Raising a lower bound for paired electrons, a few operators at a time: 8 electrons in 6 orbitals of the molecule N=C=C=S with its H–N–C2–C3 dihedral at 92°

The molecule C₂HNS (SMILES N=C=C=S, with its heavy atoms numbered from the left), turned about its N–C2 bond so that the dihedral H–N–C2–C3 is 92° (from 180°). Bond lengths in Å: N–C2 1.23; C3–S 1.58. We keep 8 electrons in 6 localized RHF/6-31G orbitals, and freeze the other 28. Filled in the mean field: 1 = sp(N), 2 = π(N–C2), 3 = π(C3–S), 4 = p(S). Empty: 5 = π*(C3–S), 6 = π*(N–C2).

We keep only the states in which every orbital is empty or holds a pair (seniority zero), so that each orbital is a pseudospin. Let b_p remove the pair from orbital p, and n_p = b_p†b_p. Operators on different orbitals commute, b_p b_p = 0 and b_p b_p† = 1 − n_p. Then H = Σ ε_p n_p + Σ_(p<q) [V_pq n_p n_q + K_pq (b_p†b_q + b_q†b_p)], where ε is the energy of a pair, V the repulsion of two pairs and K the exchange integral. It is defined by these rounded values, in millihartree, and any others are zero.
ε1 = −4849, ε2 = −4758, ε3 = −4132, ε4 = −3832, ε5 = −3622, ε6 = −4099
V12 = 1780, V13 = 648, V14 = 531, V15 = 732, V16 = 1847, V23 = 795, V24 = 649, V25 = 929, V26 = 1699, V34 = 1404, V35 = 1362, V36 = 825, V45 = 1308, V46 = 684, V56 = 993
K12 = 32, K13 = 2, K14 = 1, K15 = 1, K16 = 39, K23 = 12, K24 = 1, K25 = 22, K26 = 155, K34 = 17, K35 = 118, K36 = 17, K45 = 10, K46 = 1, K56 = 14

E₀ is the lowest energy of this H for 4 pairs. Leaving out states can only raise the energy, so a lower bound for this H is not one for the whole active space. ⟨H⟩ is linear in the moments, the expectation values of normal-ordered products. As H is real, we can take the state to be real, so that a product and its adjoint have the same moment. Minimizing ⟨H⟩ over all values of the moments that meet a chosen set of necessary conditions is a semidefinite program, and gives a lower bound (the moment or sum-of-squares hierarchy, or bootstrap).

The conditions that we impose are:
- Products of occupations have the moments of some probability distribution over determinants with 4 pairs. Any other moment has the box bounds ±0.5.
- The square O†O has ⟨O†O⟩ ≥ 0 for every real combination O of the operators in a chosen basis, so that their moment matrix ⟨A†B⟩ is positive semidefinite. The basis can hold products of b, b† and n on up to two orbitals. The matrix has a block for each change in the number of pairs: b (with nb), b† (with nb†), b†b (with 1, n and nn), bb and b†b†. A moment enters the program when it first appears in H or in a condition, so a larger basis can bring new unknowns. So we test a candidate on the known part of its matrix, leaving out the operators whose products with it are new moments.

This H is small enough to diagonalize, so we do that first. To make a trial state, we take the main kets of the exact lowest state, and optimize and round their amplitudes. This trial state, which we don't normalize, gives an upper bound. Its kets list the orbitals that hold a pair.
ψ = 100|1 2 3 4⟩ − 19|1 3 4 6⟩ − 18|1 2 4 5⟩ − 3|2 3 4 6⟩ + 3|1 4 5 6⟩ − |1 3 4 5⟩
Its energy is U ≈ −11815.714, and its correlation energy, counted from its first ket, is 52. The orbitals hold 2.00, 1.93, 1.94, 2.00, 0.06 and 0.07 electrons. By the gap we mean U minus the lower bound, and by a gain or loss a rise or fall of the lower bound. We also use E₀ to judge our progress and decide when to stop.

We start with these operators in the basis:
Block b†: b1†, b2†, b3†, b4†, b5†, b6†
The bound is then −11823.67.

At each step we look for single operators or small groups that would rule out the current minimizer, and shortlist them, mainly by cheap estimates that use ψ. We try each candidate by solving again, and keep the one that raises the bound most per operator. Those that we show or work through are picked afterwards: the winner, and a sample that favours large gains and violations. Choices are made before rounding, and ties or very near ties are broken arbitrarily. Gains, losses and computed bounds follow from the rounded gaps, so a very small gain or loss shows as zero. Moments, matrix entries, weights and other diagnostics are each rounded from unrounded values, so they can disagree in the last digits, or show as zero when small. Numbers are computed in floating point unless they are called proved. Proved bounds are rounded outwards, and the windows between them come from the printed numbers, as do percentages. By the minimizer we mean the optimal moments, taken near their analytic centre if they aren't unique.

The dual solution is a certificate: it writes ⟨H⟩ as the bound plus nonnegative terms, such as weighted squares. A term's slack is its value in ψ, so the slacks add up to the gap and show where the bound, or ψ, falls short. In a tight certificate, an operator's square can therefore have a large weight only if the operator nearly annihilates ψ. A certificate's split into squares isn't unique, so squares that we quote in different places can come from different splits.

Step 1. The gap is 7.96. We try 12 candidates, and show 7.
Terms with most slack, taking at most one from each block: 14(0.5 + ⟨b5†b6⟩) has 7.2.
(a) The minimizer has ⟨b5†b6⟩ = −0.5 (0.00 in ψ; coefficient 28 in ⟨H⟩, counting every term with this moment), ⟨n5⟩ = 0.03, ⟨n6⟩ = 0.03 and ⟨n5n6⟩ = 0. For O = b6†b5 + 0.8 n6 + 0.3,
⟨O†O⟩ = [⟨n5⟩ − ⟨n5n6⟩] + 0.64⟨n6⟩ + 0.09 + 2.2⟨b5†b6⟩ + 0.48⟨n6⟩ = 0.03 + 0.02 + 0.09 − 1.10 + 0.01 = −0.95, against 0.16 in ψ.
Adding the constant, b6†b5 and n6 would constrain ⟨b5†b6⟩, whose box-bound term has slack 7.2. They gain 6.72.
(b) For O = n5b6† + 0.4 b5†,
⟨O†O⟩ = [⟨n5⟩ − ⟨n5n6⟩] + 0.16[1 − ⟨n5⟩] + 0.8⟨b5†b6⟩ = 0.03 + 0.16 − 0.40 = −0.21, against 0.19 in ψ.
Adding n5b6† would bring in 4 new moments, and constrain ⟨b5†b6⟩, whose box-bound term has slack 7.2. It gains 4.66.
Gains from other candidates: the constant, n5 and b5†b6 → 6.72; n5 and b5†b6 → 6.72; b6†b5 and n6 → 6.72; b5 and b6 → 6.72; n5b6† and n6b5† → 6.72.
We keep n5b6†. The new certificate has n5b6† in the square of n5b6† + 0.19 b5†, with weight 38, and its cross terms with n5b6† supply 14 of the coefficient 28 of ⟨b5†b6⟩ in ⟨H⟩.

Step 2. The gap is 3.30. We try 13 candidates, and show 9.
Terms with most slack: the square of b2† + 0.85 n5b6† + 0.72 b3† + 0.48 b4† + … with weight 46 has 2.7.
(a) The minimizer has ⟨n5b3†b6⟩ = 0.034 (0.000 in ψ; coefficient 0 in ⟨H⟩), ⟨n3⟩ = 0.966, ⟨n5⟩ = 0.0339, ⟨n6⟩ = 0.034, ⟨n3n5⟩ = 0.000, ⟨n3n6⟩ = 0.034, ⟨n5n6⟩ = 0 and ⟨n3n5n6⟩ = 0. For O = n5b6† − 0.7 b3† − 0.6 b6† + 0.6 n3b6†,
⟨O†O⟩ = [⟨n5⟩ − ⟨n5n6⟩] + 0.49[1 − ⟨n3⟩] + 0.36[1 − ⟨n6⟩] + 0.36[⟨n3⟩ − ⟨n3n6⟩] − 1.4⟨n5b3†b6⟩ − 1.2[⟨n5⟩ − ⟨n5n6⟩] + 1.2[⟨n3n5⟩ − ⟨n3n5n6⟩] − 0.72[⟨n3⟩ − ⟨n3n6⟩] = 0.734 (diagonal) − 0.759 (cross terms) = −0.025, against 0.021 in ψ.
Adding n3b6† would bring in 4 new moments. It gains 2.19.
(b) The minimizer has ⟨b5†b6⟩ = −0.18 (0.00 in ψ; coefficient 28 in ⟨H⟩). For O = n5 + b5†b6,
⟨O†O⟩ = ⟨n5⟩ + [⟨n6⟩ − ⟨n5n6⟩] + 2⟨b5†b6⟩ = 0.03 + 0.03 − 0.36 = −0.30, against 0.069 in ψ.
Adding n5 and b5†b6 gains 2.06.
(c) For O = n5b3 − n5b6,
⟨O†O⟩ = ⟨n3n5⟩ + ⟨n5n6⟩ − 2⟨n5b3†b6⟩ = 0.000 + 0.000 − 0.068 = −0.068, against 0.0015 in ψ.
Adding n5b3 and n5b6 gains 2.40.
Gains from other candidates: b3†b6 and n3n5 → 2.40; b5†b3, n5 and b5†b6 → 2.53; b6†b5 and n6 → 2.06; n6b3† → 1.66; n6b5† → 2.06; b3b5 and b5b6 → 2.40.
We keep n3b6†. To see why n3b6† and b6† go together, note that n3b6†|1 2 3 4⟩ = b6†|1 2 3 4⟩. So this ket of ψ is annihilated by n3b6† − b6†. Its square averages to 0.030 in ψ, against 0.93 for n3b6† alone. The new certificate has n3b6† in the square of b6† − n5b6† − n3b6† + 0.12 b3†, with weight 339.

If a square averages to −v at the minimizer, forcing it up to zero should raise the bound by about kv²/2, where k is its stiffness. A new operator often gains more than that, since it allows other squares too. One extra solve gives the stiffness of every square: 1/k = gᵀ(∇²Φ)⁻¹g, where g is the gradient of that average with respect to the independent moments, and Φ = −μ Σ log det is the interior-point solver's barrier, summed over the blocks and scalar inequalities, at the central path's point with μ = gap/200. These estimates can be a poor guide, so we leave them out at steps where box bounds account for much of the gap, and out of a step's table, or its set of worked examples, if that has an estimate far above the gap.

Step 3. The gap is 1.111. We try 16 candidates, and show 9.
Terms with most slack: the square of b3† + 0.82 b2† + 0.55 n5b6† + 0.48 n3b6† + … with weight 263 has 0.58.
(a) The minimizer has ⟨b5†b6⟩ = −0.035 (0.00 in ψ; coefficient 28 in ⟨H⟩), ⟨n2⟩ = 0.97, ⟨n5⟩ = 0.032, ⟨n6⟩ = 0.035, ⟨b2†b5⟩ = −0.02 and ⟨b2†b6⟩ = −0.18. For O = b6 + 0.7 b5 + 0.2 b2,
⟨O†O⟩ = ⟨n6⟩ + 0.49⟨n5⟩ + 0.04⟨n2⟩ + 1.4⟨b5†b6⟩ + 0.4⟨b2†b6⟩ + 0.28⟨b2†b5⟩ = 0.035 + 0.016 + 0.039 − 0.049 − 0.072 − 0.006 = −0.037, against 0.016 in ψ.
Adding b2, b5 and b6 would give the enlarged matrix the lowest eigenvalue −0.024, whose eigenvector's square has stiffness 890, which suggests a gain of 0.26. They gain 0.310.
(b) The minimizer has ⟨n5b3†b6⟩ = 0.0036 (0.000 in ψ; coefficient 0 in ⟨H⟩), ⟨n3⟩ = 0.9684, ⟨n5⟩ = 0.0321, ⟨n6⟩ = 0.0350, ⟨n3n5⟩ = 0.0004, ⟨n3n6⟩ = 0.0350, ⟨n5n6⟩ = 0 and ⟨n3n5n6⟩ = 0. For O = n6b3† + 0.5 b6† − 0.5 n3b6† − 0.5 n5b6†,
⟨O†O⟩ = [⟨n6⟩ − ⟨n3n6⟩] + 0.25[1 − ⟨n6⟩] + 0.25[⟨n3⟩ − ⟨n3n6⟩] + 0.25[⟨n5⟩ − ⟨n5n6⟩] − ⟨n5b3†b6⟩ − 0.5[⟨n3⟩ − ⟨n3n6⟩] − 0.5[⟨n5⟩ − ⟨n5n6⟩] + 0.5[⟨n3n5⟩ − ⟨n3n5n6⟩] = 0.4826 (diagonal) − 0.4862 (cross terms) = −0.0036, against 0.0011 in ψ.
Adding n6b3† would bring in 4 new moments, and give eigenvalue −0.0024 and stiffness 89000, so we expect 0.26. It gains 0.229.
Gains from other candidates: n3, b3†b5 and b3†b6 → 0.209; b3†b6 and n3n5 → 0.212; n5b3 and n5b6 → 0.211; n5b2† → 0.048; n5b3† → 0.170; n6b5† → 0.190; b3b5 and b5b6 → 0.211.
We keep n6b3†.

Step 4. The gap is 0.882. We try 16 candidates, and show 10.
(a) The minimizer has ⟨b5†b6⟩ = −0.015 (0.002 in ψ; coefficient 28 in ⟨H⟩), ⟨n3⟩ = 0.97, ⟨n5⟩ = 0.032, ⟨n6⟩ = 0.035, ⟨n3n5⟩ = 0.000, ⟨n3n6⟩ = 0.035, ⟨b3†b5⟩ = −0.174, ⟨b3†b6⟩ = −0.020 and ⟨n3b5†b6⟩ = −0.001. For O = b3†b5 + b3†b6 + 0.2 n3,
⟨O†O⟩ = [⟨n5⟩ − ⟨n3n5⟩] + [⟨n6⟩ − ⟨n3n6⟩] + 0.04⟨n3⟩ + 2[⟨b5†b6⟩ − ⟨n3b5†b6⟩] + 0.4⟨b3†b5⟩ + 0.4⟨b3†b6⟩ = 0.032 + 0.000 + 0.039 − 0.028 − 0.070 − 0.008 = −0.035, against 0.0012 in ψ.
Adding n3, b3†b5 and b3†b6 would give eigenvalue −0.017 and stiffness 1400, so we expect 0.20. They gain 0.206.
(b) The minimizer has ⟨b2†b3⟩ = 0.008 (0.002 in ψ; coefficient 24 in ⟨H⟩). For A = b2†b6† and B = b3†b6†,
⟨A†A⟩ = 1 − ⟨n2⟩ − ⟨n6⟩ + ⟨n2n6⟩ = 0
⟨A†B⟩ = ⟨b2†b3⟩ − ⟨n6b2†b3⟩ = 0.0042, ⟨B†B⟩ = 1 − ⟨n3⟩ − ⟨n6⟩ + ⟨n3n6⟩ = 0.031
So O = A − 0.1B has ⟨O†O⟩ = −0.00053, against 0.000060 in ψ.
Adding b2†b6† and b3†b6† would give eigenvalue −0.00055 and stiffness 780000, so we expect 0.12. They gain 0.164.
(c) The minimizer has ⟨b2†b3⟩ = 0.008 (0.002 in ψ; coefficient 24 in ⟨H⟩). For A = b2†, B = n6b2† and C = b3†,
⟨A†A⟩ = 1 − ⟨n2⟩ = 0.03419
⟨A†B⟩ = ⟨n6⟩ − ⟨n2n6⟩ = 0.03419, ⟨B†B⟩ = ⟨n6⟩ − ⟨n2n6⟩ = 0.03419
⟨A†C⟩ = ⟨b2†b3⟩ = 0.0079, ⟨B†C⟩ = ⟨n6b2†b3⟩ = 0.0037, ⟨C†C⟩ = 1 − ⟨n3⟩ = 0.032
So O = A − B − 0.1C has ⟨O†O⟩ = −0.00052, against 0.000068 in ψ.
Adding n6b2† would bring in the new moments ⟨n6b1†b2⟩, ⟨n6b2†b4⟩ and ⟨n6b2†b5⟩, and give eigenvalue −0.00034 and stiffness 2000000, so we expect 0.12. It gains 0.164.
Gains from other candidates: n5b1† → 0.001; n3b2† → 0.004; n5b2† → 0.014; n3b5† → 0.138; n5b3† → 0.153; n6b5† → 0.010; b3†b5†, b3†b6† and b5†b6† → 0.339.
We keep n6b2†.

Step 5. The gap is 0.718. We try 15 candidates, and show 6.
The off-diagonal moments that lower the minimizer's energy most, relative to ψ, are ⟨b3†b6⟩ = −0.020 (0.000 in ψ; coefficient 34 in ⟨H⟩), ⟨b5†b6⟩ = −0.017 (0.002 in ψ; coefficient 28 in ⟨H⟩) and ⟨b1†b6⟩ = −0.0309 (−0.0280 in ψ; coefficient 78 in ⟨H⟩).
add | lowest eigenvector of the enlarged matrix | eigenvalue −v | eigenvector's square in ψ | k | kv²/2 | gain
n3, b3†b5, b3†b6 | 0.7 b3†b6 + 0.7 b3†b5 + 0.1 n3 | −0.017 | 0.0005 | 1300 | 0.19 | 0.198
b3, b5, b6 | 0.9 b5 + 0.4 b6 + 0.2 b3 | −0.0085 | 0.0079 | 2100 | 0.076 | 0.132
n3b5† | 0.7 b5† − 0.7 n3b5† + 0.2 n5b6† + 0.1 b3† + … | −0.0032 | 0.0028 | 7900 | 0.040 | 0.138
n5b3† | 0.7 b3† − 0.6 n5b3† + 0.3 n6b3† + 0.1 b6† + … | −0.00034 | 0.00057 | 770000 | 0.045 | 0.153
b3†b5†, b3†b6†, b5†b6† | 0.7 b3†b5† + 0.7 b3†b6† + 0.1 b5†b6† | −0.018 | 0.0002 | 1300 | 0.21 | 0.328
b3†b5†, b5†b6† | b3†b5† + 0.021 b5†b6† | −0.00043 | 0.00042 | 800000 | 0.074 | 0.153
We keep n5b3†.

Step 6. The gap is 0.565. We try 14 candidates.
Terms with most slack: the square of n5b3† + 0.58 b1† + 0.44 b2† + 0.28 b4† + … with weight 326 has 0.24.
As a check, we then solve for each operator not yet in block b†, with these gains: n1b2† → 0.000; n2b1† → 0.000; n1b3† → 0.000; n3b1† → 0.002; n1b4† → 0.000; n4b1† → 0.000; n1b5† → 0.000; n5b1† → 0.002; n1b6† → 0.000; n6b1† → 0.000; n2b3† → 0.000; n3b2† → 0.002; n2b4† → 0.000; n4b2† → 0.000; n2b5† → 0.002; n5b2† → 0.002; n2b6† → 0.000; n3b4† → 0.001; n4b3† → 0.000; n3b5† → 0.109; n4b5† → 0.000; n5b4† → 0.001; n4b6† → 0.001; n6b4† → 0.001; n6b5† → 0.001.
The best of these is also the best of our candidates. We keep n3b5†. Note that n3b5†|1 2 3 4⟩ = b5†|1 2 3 4⟩. So this ket of ψ is annihilated by n3b5† − b5†. Its square averages to 0 in ψ, against 1.0 for n3b5† alone. The new certificate has n3b5† in the square of n3b5† − 0.88 b5† + 0.65 n5b3† − 0.11 b6† + …, with weight 179, and its cross terms with n3b5† supply 229 of the coefficient 236 of ⟨b3†b5⟩ in ⟨H⟩.

Step 7. The gap is 0.456. We try 12 candidates, and show 7.
(a) The minimizer has ⟨n2n5⟩ = 0.0307 (0.0303 in ψ) and ⟨n5b2†b6⟩ = −0.0057 (−0.0050 in ψ; coefficient 0 in ⟨H⟩). For A = n5b2† and B = n5b6†,
⟨A†A⟩ = ⟨n5⟩ − ⟨n2n5⟩ = 0.00091
⟨A†B⟩ = ⟨n5b2†b6⟩ = −0.00568, ⟨B†B⟩ = ⟨n5⟩ − ⟨n5n6⟩ = 0.0310
So O = A + 0.2B has ⟨O†O⟩ = −0.00012, against 0.00013 in ψ.
Adding n5b2† would bring in the new moments ⟨n5b1†b2⟩, ⟨n5b2†b4⟩ and ⟨n3n5b2†b6⟩, and give eigenvalue −0.00071 and stiffness 4600, so we expect 0.001. It gains 0.001.
(b) The minimizer has ⟨n5b3†b6⟩ = 0.0005 (−0.0003 in ψ; coefficient 0 in ⟨H⟩), ⟨n2n5⟩ = 0.031, ⟨n3n5⟩ = 0.0004, ⟨n5n6⟩ = 0.0007, ⟨n5b2†b3⟩ = 0.0026 and ⟨n5b2†b6⟩ = −0.0057. For O = n5b6 − 0.8 n5b3 + 0.2 n5b2,
⟨O†O⟩ = ⟨n5n6⟩ + 0.64⟨n3n5⟩ + 0.04⟨n2n5⟩ − 1.6⟨n5b3†b6⟩ + 0.4⟨n5b2†b6⟩ − 0.32⟨n5b2†b3⟩ = 0.00070 + 0.00026 + 0.00124 − 0.00080 − 0.00228 − 0.00083 = −0.00171, against less than 0.00001 in ψ.
Adding n5b2, n5b3 and n5b6 would give eigenvalue −0.0011 and stiffness 120000, so we expect 0.073. They gain 0.082.
(c) The minimizer has ⟨n3b5†b6⟩ = −0.0029 (0.002 in ψ; coefficient 0 in ⟨H⟩), ⟨n2⟩ = 0.97, ⟨n6⟩ = 0.035, ⟨b2†b6⟩ = −0.181 and ⟨n3b2†b5⟩ = −0.015. For O = n3b5 + 0.9 b6 + 0.2 b2,
⟨O†O⟩ = ⟨n3n5⟩ + 0.81⟨n6⟩ + 0.04⟨n2⟩ + 1.8⟨n3b5†b6⟩ + 0.4⟨n3b2†b5⟩ + 0.36⟨b2†b6⟩ = 0.0004 + 0.0284 + 0.0388 − 0.0052 − 0.0060 − 0.0652 = −0.0088, against 0.0011 in ψ.
Adding b2, b6 and n3b5 would give eigenvalue −0.0050 and stiffness 3900, so we expect 0.049. They gain 0.069.
Gains from other candidates: b3†b2, b3†b6 and n3n5 → 0.077; n3b2, n3b5 and n3b6 → 0.067; b2b5, b3b5 and b5b6 → 0.082; b3†b5†, b3†b6† and b5†b6† → 0.066.
We keep n5b2, n5b3 and n5b6.

With 9 operators added, the bound is −11816.088 and the gap is 0.374. We stop here, because little is left to gain in this way.

Gains from completing one block: b†b → 0.112; b → 0.112; b† → 0.037; bb → 0.006; b†b† → 0.072.
Putting every allowed operator into the basis would leave a gap of 0.262.

For a proof in whole numbers, we take the conditions that we chose, and leave out operators or split blocks wherever that loses little. We then search for whole numbers near their sum-of-squares certificate for 10⟨H⟩, by lattice reduction and simulated annealing. Each Gram matrix Z below is given by its lower triangle. It is positive semidefinite, since in Gaussian elimination every pivot is positive, and so Σ Z_AB ⟨A†B⟩ ≥ 0.

n5b3: 1085
n5b6: −459 256
n5b2: −190 81 34
Pivots: 1085, 62, 0.72

n6b2†: 19871
n5b3†: 0 19111
b3†: 998 −12788 12987
b2†: −11708 190 120 11760
b1†: 0 0 20 320 10272
b4†: 0 0 170 10 10 4879
n3b5†: 0 1159 −35 0 0 0 1787
b5†: 0 0 56 220 10 100 −1581 1592
b6†: 1597 −675 379 −47 390 10 −197 140 473
n6b3†: −1668 0 −67 670 0 0 10 −10 −205 202
n3b6†: −59 580 −24 59 0 0 200 −99 −169 20 170
n5b6†: −125 813 −285 44 0 0 96 0 −175 26 157 161
Pivots: 19871, 19111, 4380, 4701, 10251, 4872, 1586, 0.17, 114, 36, 0.20, 0.66

Subtract the averages of all these from 10⟨H⟩. For example, these coefficients of 10⟨H⟩ split as follows:
⟨b1†b2⟩: 640 = 640 (b†)
⟨b1†b3⟩: 40 = 40 (b†)
⟨b1†b6⟩: 780 = 780 (b†)
⟨b2†b3⟩: 240 = 240 (b†)
⟨b2†b5⟩: 440 = 440 (b†)
⟨b2†b6⟩: 3100 = 3100 (b†)
⟨b3†b5⟩: 2360 = 2360 (b†)
⟨b3†b6⟩: 340 = 340 (b†)
⟨b5†b6⟩: 280 = 280 (b†)
The part of the remainder that has only occupations is −41963 − 38218⟨n1⟩ − 35820⟨n2⟩ − 26790⟨n3⟩ − 33441⟨n4⟩ − 27974⟨n5⟩ − 37040⟨n6⟩ + 17800⟨n1n2⟩ + 6480⟨n1n3⟩ + 5310⟨n1n4⟩ + 7320⟨n1n5⟩ + 18470⟨n1n6⟩ + 7950⟨n2n3⟩ + 6490⟨n2n4⟩ + 9256⟨n2n5⟩ + 13445⟨n2n6⟩ + 14040⟨n3n4⟩ + 4381⟨n3n5⟩ + 8150⟨n3n6⟩ + 13080⟨n4n5⟩ + 6840⟨n4n6⟩ + 9485⟨n5n6⟩ + 314⟨n3n5n6⟩.
Its lowest values on determinants are −118162 on n1n2n3n4, −118162 on n1n3n4n6, −118160 on n1n2n4n5, −118139 on n2n3n4n6, −118131 on n1n4n5n6 and −118127 on n1n2n4n6.
Every other moment cancels.
So E₀ ≥ −118162/10. The computed bound was −11816.088, so this shorter proof gives up 0.112.

With the trial state, we have proved −11816.200 ≤ E₀ ≤ −11815.713, a window of 0.487, or 0.94% of ψ's correlation energy. Our earlier diagonalization gave E₀ ≈ −11815.976, so the lower bound is off by 0.224 and the upper by 0.263.